Choosing N-representability conditions beyond P, Q and G: 6 electrons in 7 orbitals of the cation [CH2+]CC with its C2–H6 and C2–H7 bonds stretched to 1.40 Å

The cation C₃H₇⁺ (SMILES [CH2+]CC, with its heavy atoms numbered from the left), with its C2–H6 and C2–H7 bonds stretched from 1.08 to 1.40 Å. Bond lengths in Å: C1–C2 1.49. We keep 6 electrons in 7 localized RHF/def2-SVP orbitals, and freeze the other 18. Filled in the mean field: 1 = σ(C1–C2), 2 = σ(C2–H6), 3 = σ(C2–H7). Empty: 4 = sp(C1) − s(H10), 5 = σ*(C1–C2), 6 = σ*(C2–H6), 7 = σ*(C2–H7).

H = Σ h_pq E_pq + ½ Σ (pq|rs)(E_pq E_rs − δ_qr E_ps), where E_pq = a_p†a_q + b_p†b_q, and a and b annihilate up and down electrons. Our bounds are for this finite model, defined by these rounded integrals, with h_pq = h_qp, (pq|rs) = (qp|rs) = (rs|pq) and all others zero. Repulsion integrals under 15 were replaced by their mean field. All energies are in millihartree.
h11 = −3120, h22 = −2837, h33 = −2837, h44 = −1652, h55 = −2263, h66 = −2270, h77 = −2270, h12 = −93, h13 = −93, h15 = 340, h16 = −44, h17 = −44, h23 = −118, h24 = −15, h25 = 33, h26 = −397, h27 = −23, h34 = −15, h35 = 33, h36 = −23, h37 = −397, h45 = 27, h46 = 21, h47 = 21, h56 = −26, h57 = −26, h67 = 23
(11|11) = 681, (11|22) = 372, (11|33) = 372, (11|44) = 445, (11|55) = 617, (11|66) = 370, (11|77) = 370, (22|22) = 609, (22|33) = 359, (22|44) = 239, (22|55) = 394, (22|66) = 576, (22|77) = 359, (33|33) = 609, (33|44) = 239, (33|55) = 394, (33|66) = 359, (33|77) = 576, (44|44) = 587, (44|55) = 439, (44|66) = 236, (44|77) = 236, (55|55) = 614, (55|66) = 393, (55|77) = 393, (66|66) = 595, (66|77) = 360, (77|77) = 595
(12|12) = 15, (13|13) = 15, (14|14) = 23, (15|15) = 147, (25|25) = 21, (26|26) = 158, (27|27) = 17, (35|35) = 21, (36|36) = 17, (37|37) = 158, (45|45) = 24, (56|56) = 20, (57|57) = 20, (67|67) = 17
(11|25) = −32, (11|26) = 98, (11|27) = −16, (11|35) = −32, (11|36) = −16, (11|37) = 98, (11|67) = −30, (22|12) = 20, (22|15) = −85, (22|16) = 22, (22|23) = 17, (22|24) = 15, (22|26) = 17, (22|35) = 16, (22|36) = 28, (22|37) = 92, (22|57) = 25, (33|13) = 20, (33|15) = −85, (33|17) = 22, (33|23) = 17, (33|25) = 16, (33|26) = 92, (33|27) = 28, (33|34) = 15, (33|37) = 17, (33|56) = 25, (44|14) = 18, (44|15) = 98, (44|25) = −20, (44|26) = 42, (44|35) = −20, (44|37) = 42, (44|67) = −16, (55|25) = −22, (55|26) = 111, (55|35) = −22, (55|37) = 111, (55|67) = −26, (66|15) = −89, (66|16) = 18, (66|36) = 24, (66|37) = 96, (66|57) = 20, (77|15) = −89, (77|17) = 18, (77|26) = 96, (77|27) = 24, (77|56) = 20
(14|45) = 20, (15|26) = −41, (15|37) = −41, (25|56) = 18, (26|37) = 44, (35|57) = 18

How cheaply can we bound the energy E of the lowest singlet to within 0.15? The variational 2-RDM (two-electron reduced density matrix) lower bound, or bootstrap, is a semidefinite program. Its unknowns are the one- and two-body moments (expectation values), and it minimizes ⟨H⟩ under conditions that the true state meets. The moments that it finds, the minimizer, need not be those of any state. They can be taken real, and averaged over spin rotations. We start with the sum rules ⟨N⟩ = 6, ⟨E_pq N⟩ = 6⟨E_pq⟩ and ⟨S²⟩ = 0, and with ⟨O†O⟩ ≥ 0 for every O that removes two electrons (the P condition), adds two (Q) or moves one (G). At each step we try further conditions, going on to larger ones, up to a limit, if none gains much. We shortlist them by their results, and from that list keep the cheapest that meets the target, or else the cheapest that gains at least two thirds as much as the best.

For orbital 1, say, α1 = a1†a1, β1 = b1†b1, α1′ = 1 − α1, n1 = E11, m1 = 2 − n1, S1 is its spin, and z1, s1 and d1 project on zero, single and double occupation. A configuration lists the number of electrons in each orbital. The upper bound comes from a trial state, here the lowest singlet eigenvector, at −11402.295. Its main configurations, with their weights rounded down, are 2220000 95.1%, 2020020 1.8%, 2200002 1.8%, 0220200 0.58%, 2110011 0.16%, 1120110 0.11%. Numbers are computed in floating point unless they are called proved. Proved bounds are rounded outwards. Unproved energies and gains can be off by 1 in their last digit, as we round them so that they add up. Working uses the printed numbers, an expectation value given without working uses the unrounded moments, and a 0 may be a small number rounded.

Step 1. P, Q and G give −11405.948, which leaves a gap of 3.653. We show a few of the moments, rounded, in units of 10⁻⁴. We mostly pick ones that differ a lot from the trial state's, or that a test below depends on.
moment | meaning | trial state | minimizer
d5 | σ*(C1–C2) doubly occupied | 64 | 82
m2m3 | holes in σ(C2–H6) times holes in σ(C2–H7) | 41 | 172
m2n5 | holes in σ(C2–H6) times electrons in σ*(C1–C2) | 23 | 185
m3n5 | holes in σ(C2–H7) times electrons in σ*(C1–C2) | 23 | 185
S5·S6 | spin correlation of σ*(C1–C2) and σ*(C2–H6) | 0 | 10
E32² | a pair from σ(C2–H6) to σ(C2–H7) | 54 | 161
E51² | a pair from σ(C1–C2) to σ*(C1–C2) | −1563 | −1681
Against the trial state, the minimizer changes the terms of H that move no electrons by +5.98. Among the others, it saves most on moving a pair from σ(C1–C2) to σ*(C1–C2) (−1.73), then a pair from σ(C2–H6) to σ*(C2–H6) (−1.34), then a pair from σ(C2–H7) to σ*(C2–H7) (−1.34).
With K = n4 + n5 + n6 + n7 electrons excited, ⟨K(K − 1)⟩/⟨K⟩ would be 1 for double excitations alone. It is 1.07 in the trial state and 1.86 in the minimizer, whose excitations come in larger bunches.

Erdahl's T1 condition is ⟨O†O + OO†⟩ ≥ 0 for any sum O of products of three annihilators. The three-body terms cancel. T2 is like T1, but for products of a creator followed by two annihilators. The negative eigenvalues of the whole T1 matrix, over spin orbitals, add up to −1476 in those units, with most weight on products of the orbitals 236 (6%), 237 (6%), 156 (5%) and 157 (5%). Those of T2 add up to −7209, led by 2†37 (2%), 3†26 (2%), 6†37 (2%) and 7†26 (2%).

To find the numbered tests, we scan thousands of simple inequalities at the minimizer, and pick a few that it breaks, favouring short ones with a large estimated gain.

(1) The spin of σ*(C2–H6) can couple to σ*(C1–C2) only while that holds one electron, and S5·S6 is −¾ in a singlet and ¼ in a triplet. So S5·S6 ≤ ¼ s5.
⟨¼ s5 − S5·S6⟩ = ¼(18) − 10 = −5.5, which is impossible. The trial state gives 5.7.

(2) This tests the amplitude for moving a pair from σ(C2–H6) to σ(C2–H7) with the T2 operators u = b2†a3a7 and v = b3†a2a7, writing (u,v) for ⟨u†v + vu†⟩.
(u,u) = ⟨β2′α3α7 + β2α3′α7′⟩ = ⟨½ m3 − ¼ m2m3 + ¼ m2n7 − ¼ m3n7 + ⅓ S2·S3 + ⅓ S2·S7 + ⅓ S3·S7⟩ = ½(448) − ¼(172) + ¼(160) − ¼(857) + ⅓(2) + ⅓(−6) + ⅓(−16) ≈ 0.1
(v,v) = ⟨α2β3′α7 + α2′β3α7′⟩ = ⟨½ m2 − ¼ m2m3 − ¼ m2n7 + ¼ m3n7 + ⅓ S2·S3 + ⅓ S2·S7 + ⅓ S3·S7⟩ = ½(448) − ¼(172) − ¼(160) + ¼(857) + ⅓(2) + ⅓(−6) + ⅓(−16) ≈ 349
(u,v) = ⟨−a3†b3†b2a2⟩ = ⟨−½ E32²⟩ = −½(161) = −80.5
For O = 5u + v, (O,O) = 25(0.1) + 349 + 10(−80.5) = −453.5, which is impossible. The trial state gives 179.

Braces limit O to some orbitals. Three sets in braces give the orbitals for each of O's three factors. Doublet or quartet limits O to that spin. We can ask that a few orbitals have a positive reduced density matrix, with only the electron numbers and spins that the other orbitals can complete. Its higher moments are new unknowns, shared with any other condition on those orbitals.
A condition's cost is its number of Lagrange multipliers: one for an equation or inequality, and r(r + 1)/2 for each spin block with r rows, which makes 3724 for P, Q and G. Its least eigenvalue is that of its matrix at the current minimizer, in the moments' units, with a row for each distinct product of operators. Its gain is the rise in the bound when we add it and solve again. A density matrix has a row for each allowed state. Higher moments are chosen to make the least eigenvalue as large as possible, even where kept conditions share them.
To search for good orbitals for a type of condition, we estimate the gains of many choices, solve with up to three of the most promising, and list the best. Other candidates may just take the orbitals of a numbered test. In all we solve with 15 conditions, and list 8.
condition | cost | least eigenvalue | gain
(2) with any coefficients | 3 | −17 | 0.157
(1) for every choice of orbitals | 42 | – | 0.021
density matrix of {2,3,7} | 105 | −1.9 | 0.525
T2 on {5,6,7}†{7}{1,2,3,7} | 276 | −16 | 0.383
density matrices of {2,3,6}, {2,3,7}, {2,6,7} and {3,6,7} | 420 | −2.1 | 0.741
T1 on {2,3,5,6,7} | 875 | −35 | 1.681
density matrix of {2,3,5,7} | 902 | −1.3 | 1.497
doublet T1 on {1,2,3}{2,3,5}{3,5,6,7} | 990 | −33 | 1.491
We keep T1 on {2,3,5,6,7}, and the gap falls to 1.972.

Step 2.
moment | meaning | trial state | minimizer
m1m3 | holes in σ(C1–C2) times holes in σ(C2–H7) | 21 | 120
m2n5 | holes in σ(C2–H6) times electrons in σ*(C1–C2) | 23 | 124
m3n5 | holes in σ(C2–H7) times electrons in σ*(C1–C2) | 23 | 124
E51² | a pair from σ(C1–C2) to σ*(C1–C2) | −1563 | −1617
E71m3 | an electron from σ(C1–C2) to σ*(C2–H7), times holes in σ(C2–H7) | 1 | 29
⟨K(K − 1)⟩/⟨K⟩ is 1.51, against 1.07 in the trial state.

The negative eigenvalues of T1 add up to −643, led by 125 (7%), 135 (7%), 126 (6%) and 137 (6%). Those of T2 add up to −3086, led by 2†15 (3%), 3†15 (3%), 1†26 (3%) and 1†37 (3%).

(3) This tests the amplitude for moving an electron from σ(C1–C2) to σ*(C2–H7) with the T2 operators u = b1†a3a7, v = b7†a3a7 and w = b3†a3a7.
(u,u) = ⟨β1′α3α7 + β1α3′α7′⟩ = ⟨½ m3 − ¼ m1m3 + ¼ m1n7 − ¼ m3n7 + ⅓ S1·S3 + ⅓ S1·S7 + ⅓ S3·S7⟩ = ½(435) − ¼(120) + ¼(116) − ¼(818) + ⅓(1) + ⅓(−5) + ⅓(−21) ≈ 3.7
(v,v) = ⟨α3α7β7′ + α3′α7′β7⟩ = ⟨½ n7 − d7 + ⅔ S3·S7⟩ = ½(432) − 199 + ⅔(−21) = 3
(w,w) = ⟨α3β3′α7 + α3′β3α7′⟩ = ⟨½ m3 − z3 + ⅔ S3·S7⟩ = ½(435) − 200 + ⅔(−21) = 3.5
(u,v) = ⟨b7†b1α3′ − b7†b1α7⟩ = ⟨−½ E71n7 + ⅓ E71m3 − ⅙ E73E31⟩ = −½(1) + ⅓(29) − ⅙(8) ≈ 7.8
(u,w) = ⟨b3†b1α3′ − b3†b1α7⟩ = ⟨½ m3E31 − ⅓ E31n7 − ⅙ E71E37⟩ = ½(33) − ⅓(57) − ⅙(−26) ≈ 1.8
(v,w) = ⟨b7†b3α3′ − b7†b3α7⟩ = ⟨−½ E73n7 + ½ E73m3⟩ = −½(8) + ½(7) = −0.5
For O = 2u − 2v − w, (O,O) = 4(3.7) + 4(3) + 3.5 − 8(7.8) − 4(1.8) + 4(−0.5) ≈ −41, which is impossible. The trial state gives 15.3.

We solve with 12 conditions, and list 7.
condition | cost | least eigenvalue | gain
density matrix of {1,3,7} | 105 | −1.1 | 0.079
doublet T1 on {5,6}{1,2,3}{1,5,6} | 253 | −14 | 0.096
density matrices of {1,2,6}, {1,3,7}, {1,5,6} and {1,5,7} | 420 | −1.3 | 0.276
T2 on {1,3,7} | 423 | −7.3 | 0.049
quartet T1 | 630 | −8.3 | 0.271
T1 on {1,2,3,5,6} | 875 | −18 | 0.332
density matrix of {1,2,3,5} | 902 | −0.81 | 0.624
We keep the density matrix of {1,2,3,5}, and the gap falls to 1.348.

Step 3.
moment | meaning | trial state | minimizer
m1m3 | holes in σ(C1–C2) times holes in σ(C2–H7) | 21 | 64
m2n5 | holes in σ(C2–H6) times electrons in σ*(C1–C2) | 23 | 70
m3n5 | holes in σ(C2–H7) times electrons in σ*(C1–C2) | 23 | 70
E71m3 | an electron from σ(C1–C2) to σ*(C2–H7), times holes in σ(C2–H7) | 1 | 17
E62E73 | electrons from σ(C2–H6) to σ*(C2–H6) and from σ(C2–H7) to σ*(C2–H7) | −828 | −896
⟨K(K − 1)⟩/⟨K⟩ is 1.31, against 1.07 in the trial state.

The negative eigenvalues of T1 add up to −275, led by 126 (10%), 137 (10%), 256 (7%) and 357 (7%). Those of T2 add up to −1213, led by 1†26 (4%), 1†37 (4%), 6†26 (3%) and 7†37 (3%).

(4) This tests the amplitude for moving an electron from σ(C1–C2) to σ*(C2–H7) with the T2 operators u = b7†a3a7, v = b1†a3a7, w = b5†a5a7 and x = b1†a2a3.
(u,u) = ⟨α3α7β7′ + α3′α7′β7⟩ = ⟨½ n7 − d7 + ⅔ S3·S7⟩ = 2
(v,v) = ⟨β1′α3α7 + β1α3′α7′⟩ = ⟨½ m3 − ¼ m1m3 + ¼ m1n7 − ¼ m3n7 + ⅓ S1·S3 + ⅓ S1·S7 + ⅓ S3·S7⟩ = 4
(w,w) = ⟨α5β5′α7 + α5′β5α7′⟩ = ⟨½ n5 − d5 + ⅔ S5·S7⟩ = 13
(x,x) = ⟨β1′α2α3 + β1α2′α3′⟩ = ⟨½ m1 − ¼ m1m2 − ¼ m1m3 + ¼ m2m3 + ⅓ S1·S2 + ⅓ S1·S3 + ⅓ S2·S3⟩ = 69
(u,v) = ⟨b7†b1α3′ − b7†b1α7⟩ = ⟨−½ E71n7 + ⅓ E71m3 − ⅙ E73E31⟩ = 4
(u,w) = ⟨−a5†b7†b5a3⟩ = ⟨−⅙ E73n5 − ⅓ E53E75⟩ = 5
(u,x) = ⟨a2†b7†b1a7⟩ = ⟨⅙ E21n7 + ⅓ E71E27⟩ = −1
(v,w) = ⟨−a3†b5†b1a5⟩ = ⟨−⅙ E31n5 − ⅓ E51E35⟩ = 0
(v,x) = ⟨−a7†a2β1′ + a7†a2α3′⟩ = ⟨−⅓ E72m1 + ⅙ E72m3 + ⅙ E71E12 + ⅙ E73E32⟩ = 11
(w,x) = 0
For O = 7u − 5v − 2w + x, (O,O) = 49(2) + 25(4) + 4(13) + 69 − 70(4) − 28(5) + 14(−1) + 20(0) − 10(11) − 4(0) = −225, which is impossible. The trial state gives 215.

T2′ extends T2 by letting each of its two squares add its own single annihilators, on any of the same orbitals, to O.
We solve with 19 conditions, and list 9.
condition | cost | least eigenvalue | gain
(4) with any coefficients | 10 | −2.8 | 0.019
quartet T1 on {1,2,3,4,5,7} | 210 | −3.2 | 0.139
density matrices of {1,2,6}, {1,3,7}, {2,4,7} and {3,5,7} | 420 | −0.26 | 0.136
T2 on {1,2,6,7}†{2,7}{3,6} | 664 | −6.5 | 0.074
T1 on {1,2,3,4,5} | 875 | −2.7 | 0.110
doublet T1 on {1,2,3}{5,6,7}{1,2,3,5} | 903 | −9.1 | 0.174
T1 on {1,2,3}{1,2,3,5}{4,5,6,7} | 1884 | −9.1 | 0.273
doublet T1 on {1,2,3,6}{1,2,5,7}{2,3,5,6,7} | 2211 | −13 | 0.364
T2′ on {1,2,3,6,7}†{3,6}{2,6,7} | 2470 | −9.0 | 0.157
We keep T1 on {1,2,3}{1,2,3,5}{4,5,6,7}, and the gap falls to 1.075.

Step 4.
moment | meaning | trial state | minimizer
m1m2 | holes in σ(C1–C2) times holes in σ(C2–H6) | 21 | 55
m1m3 | holes in σ(C1–C2) times holes in σ(C2–H7) | 21 | 55
m1n6 | holes in σ(C1–C2) times electrons in σ*(C2–H6) | 22 | 55
E62² | a pair from σ(C2–H6) to σ*(C2–H6) | −2695 | −2721
E62E73 | electrons from σ(C2–H6) to σ*(C2–H6) and from σ(C2–H7) to σ*(C2–H7) | −828 | −901
Against the trial state, the minimizer changes the terms of H that move no electrons by +2.48. Among the others, it saves most on moving two electrons from σ(C2–H6) and σ(C2–H7) to σ*(C2–H6) and σ*(C2–H7) (−0.64), then a pair from σ(C2–H6) to σ*(C2–H6) (−0.40), then a pair from σ(C2–H7) to σ*(C2–H7) (−0.40).
⟨K(K − 1)⟩/⟨K⟩ is 1.25, against 1.07 in the trial state.

The negative eigenvalues of T1 add up to −108, led by 126 (12%), 137 (12%), 267 (10%) and 367 (10%). Those of T2 add up to −709, led by 1†26 (4%), 1†37 (4%), 6†26 (3%) and 7†37 (3%).

We solve with 19 conditions, and list 11.
condition | cost | least eigenvalue | gain
doublet T1 on {6,7}{1,3,6}{1,2,6,7} | 378 | −6.1 | 0.025
T1 on {1,2,3,6,7} | 875 | −7.6 | 0.060
T2 on {1,5,6,7}†{6,7}{1,2,3} | 1476 | −4.0 | 0.081
T1 on {1,2,3,5,6,7} | 2695 | −9.1 | 0.217
T1 on {1,4,5}{1,2,3,4,6,7}{2,3,4,5,6,7} | 4774 | −4.7 | 0.119
T2 on {1,2,3,6,7}†{2,6,7}{1,2,3,7} | 6085 | −7.6 | 0.113
T2′ on {1,2,3,5,6,7}†{6,7}{1,2,3,7} | 6156 | −6.4 | 0.209
all of T1 | 6958 | −9.3 | 0.293
T2′ on {1,2,3,5,7} | 10455 | −7.6 | 0.102
quartet T2 | 10878 | −10 | 0.253
T2 on {1,2,3,6,7}†{2,3,6,7}{1,2,3,5,6,7} | 15365 | −11 | 0.510
We keep T2 on {1,2,3,6,7}†{2,3,6,7}{1,2,3,5,6,7}, and the gap falls to 0.565.

Step 5.
moment | meaning | trial state | minimizer
m1m2 | holes in σ(C1–C2) times holes in σ(C2–H6) | 21 | 32
m1m3 | holes in σ(C1–C2) times holes in σ(C2–H7) | 21 | 32
m1n6 | holes in σ(C1–C2) times electrons in σ*(C2–H6) | 22 | 32
E51² | a pair from σ(C1–C2) to σ*(C1–C2) | −1563 | −1582
E62E73 | electrons from σ(C2–H6) to σ*(C2–H6) and from σ(C2–H7) to σ*(C2–H7) | −828 | −853

The negative eigenvalues of T1 add up to −28, led by 155 (13%), 226 (9%), 337 (9%) and 115 (8%). Those of T2 add up to −219, led by 6†26 (4%), 7†37 (4%), 2†26 (3%) and 3†37 (3%).

We solve with 6 conditions, and list 5.
condition | cost | least eigenvalue | gain
quartet T1 | 630 | −0.51 | 0.015
T2 on {1,3,5,6,7}†{1,3,5}{5,6,7} | 4475 | −0.61 | 0.001
all of T1 | 6958 | −3.5 | 0.137
T2′ on {1,2,3,5,6,7} | 30201 | −6.8 | 0.433
T2′ on {1,2,3,4,5,6,7}†{1,3,5,6,7}{2,3,5,6,7} | 37443 | −7.6 | 0.393
We keep T2′ on {1,2,3,5,6,7}, and the gap falls to 0.132.

These five additions cost 49227, and meet the target. Leaving out each addition in turn would lose 0.001, 0.000, 0.001, 0.000 and 0.433. So T2 on {1,2,3,6,7}†{2,3,6,7}{1,2,3,5,6,7}, the costliest that the target can spare, could now be dropped, which would save 15365 and leave a gap of 0.132. For comparison, P, Q and G would leave 0.942 with all of T1 at a cost of 6958, or 0.057 with all of T2′ at a cost of 74781.

For the conditions that we kept, the Lagrange multipliers write H as a constant plus terms with nonnegative expectation values (a sum-of-squares certificate, too long to print). Rounding them and the trial state, checking in exact arithmetic and rounding the result outwards proves −11402.427 ≤ E ≤ −11402.294.
Evaluating the certificate in the trial state shows where the remaining gap is, rounded so as to add up: 0.019 in P, 0.001 in Q, 0.052 in G, 0.002 in T1 on {2,3,5,6,7}, 0.003 in T1 on {1,2,3}{1,2,3,5}{4,5,6,7} and 0.055 in T2′ on {1,2,3,5,6,7}. The other conditions have under 0.001 each.